Sm³⁰⁺ with a weaker or stronger exclusion principle

Sm³⁰⁺ (germanium-like samarium) has 32 electrons and a fixed nucleus, with H = Σᵢ(−½∇ᵢ² − 62/rᵢ) + W (continuum, nonrelativistic, atomic units), where W sums 1/rᵢⱼ over 496 pairs. Suppose that the electrons were fermions with g spin states: g = 2 is the real case, and g = 32 has the same lowest energy as bosons. Bound the lowest energy E(g) for g = 1, 2, 3, 5, 6 and 32.

Bounds on energies and on their ratios are rounded outwards (lower ones down, upper ones up). Gaps and percentages come from the printed numbers.

Without W, shell n holds gn² particles at −1922/n²:

g | shell populations | Σ 1/(2n²) | E(g) ≥
1 | 1, 4, 9, 16, 2 | 51/25 | −7842
2 | 2, 8, 18, 4 | 25/8 | −12013
3 | 3, 12, 17 | 71/18 | −15163
5 | 5, 20, 7 | 97/18 | −20715
6 | 6, 24, 2 | 55/9 | −23492
32 | 32 | 16 | −61504

Smearing the 32 electrons to Gaussians of width s lowers their repulsion, and their difference from a screening charge (charges q shaped like exp(−r²/a²)) has a positive Coulomb energy. Dropping that square gives Onsager's inequality W ≥ Σᵢu(rᵢ) − D, with u(r) = maxₛ[Σq erf(r/√(a² + s²))/r − 1/(√(2π)s)] and D = ΣΣqq′/√(π(a² + a′²)). That leaves independent electrons, whose lowest levels we add up. This holds for every g, with g(2l + 1) places in each level of −½∇² − 62/r + u.

For g = 1, (q, a) = (1.8, 0.039), (5.8, 0.11), (13.7, 0.28), (10.6, 0.52) gives D ≤ 1455.44 and, per electron, the lower bounds 1s −1763.42, 2s −350.44, 2p³ −344.37, 3s −117.32, 3p³ −113.86, 3d⁵ −107.00, 4s −51.99, 4p³ −50.17, 4d⁵ −46.64, 4f⁷ −41.71, 5s −28.86, 5p −27.94, so E(1) ≥ −4925.34 − 1455.44 ≥ −6381. Hartree–Fock for 1s 2s 2p³ 3s 3p³ 3d⁵ 4s 4p³ 4d⁵ 4f⁷ 5s 5p gives E(1) ≤ −6299.

For g = 2, (q, a) = (1.7, 0.024), (6, 0.068), (17.3, 0.19), (6.9, 0.42) gives D ≤ 2279.63 (the unrounded sum of self-energies near 48.0, 211, 628, 45.2 and cross terms near 160, 173, 31.5, 580, 110, 292) and, per electron, the lower bounds 1s² −1679.75, 2s² −303.45, 2p⁶ −291.64, 3s² −97.38, 3p⁶ −92.06, 3d¹⁰ −82.06, 4s² −45.31, 4p² −43.06, so E(2) ≥ −7460.70 − 2279.63 ≥ −9741. Hartree–Fock for [Ar] 3d¹⁰ 4s² 4p² gives E(2) ≤ −9567.

For g = 3, (q, a) = (2.6, 0.022), (10.2, 0.073), (19.1, 0.23) gives D ≤ 2869.95 and, per electron, the lower bounds 1s³ −1620.54, 2s³ −278.78, 2p⁹ −262.68, 3s³ −89.34, 3p⁹ −83.28, 3d⁵ −72.78, so E(3) ≥ −9443.52 − 2869.95 ≥ −12314. Hartree–Fock for 1s³ 2s³ 2p⁹ 3s³ 3p⁹ 3d⁵ gives E(3) ≤ −12067.

For g = 5, (q, a) = (2.5, 0.016), (3.5, 0.037), (16.7, 0.088), (9.2, 0.25) gives D ≤ 4051.32 and, per electron, the lower bounds 1s⁵ −1520.16, 2s⁵ −241.45, 2p¹⁵ −218.85, 3s⁵ −81.27, 3p² −74.35, so E(5) ≥ −12645.85 − 4051.32 ≥ −16698. Hartree–Fock for 1s⁵ 2s⁵ 2p¹⁵ 3s⁵ 3p² gives E(5) ≤ −16305.

For g = 6, (q, a) = (2.5, 0.015), (3.6, 0.031), (19.8, 0.087), (6, 0.2) gives D ≤ 4820.40 and, per electron, the lower bounds 1s⁶ −1471.23, 2s⁶ −221.64, 2p¹⁸ −196.44, 3s² −76.43, so E(6) ≥ −13846.00 − 4820.40 ≥ −18667. Hartree–Fock for 1s⁶ 2s⁶ 2p¹⁸ 3s² gives E(6) ≤ −18195.

For g = 32, (q, a) = (3.7, 0.01), (16.8, 0.021), (11.4, 0.042) gives D ≤ 15862.53 (the unrounded sum of self-energies near 546, 5362, 1234 and cross terms near 3016, 1102, 4602) and, per electron, the lower bounds 1s³² −934.37, so E(32) ≥ −29899.84 − 15862.53 ≥ −45763. Hartree–Fock for 1s³² gives E(32) ≤ −44001. By hand, 32 copies of exp(−ζr) with ζ = 62 − 5 × 31/16 = 52.3125 give −32ζ²/2 ≤ −43785.

Each gap, split by evaluating the steps in the determinant, against its exchange and self-interaction energy X (uncertified):

g | gap | gap/upper bound's size | smearing loss | dropped square | the rest | X | gap/X
1 | 82 | 1.3% | 30 | 50 | 2 | 148 | 0.55
2 | 174 | 1.8% | 77 | 95 | 2 | 186 | 0.94
3 | 247 | 2.0% | 112 | 133 | 2 | 210 | 1.2
5 | 393 | 2.4% | 177 | 211 | 5 | 252 | 1.6
6 | 472 | 2.6% | 212 | 255 | 5 | 277 | 1.7
32 | 1762 | 4.0% | 720 | 1025 | 17 | 509 | 3.5

Thomas–Fermi theory would make E proportional to g^(2/3), which ratios of the bounds can test.

g | (g/2)^(2/3) | E(g)/E(2), certified | that scaling is
1 | 0.630 | 0.646 to 0.667 | too small
3 | 1.310 | 1.238 to 1.288 | too large
5 | 1.842 | 1.673 to 1.746 | too large
6 | 2.080 | 1.867 to 1.952 | too large
32 | 6.350 | 4.517 to 4.784 | too large

So the exclusion principle costs Sm³⁰⁺ between 34260 and 36196 hartree.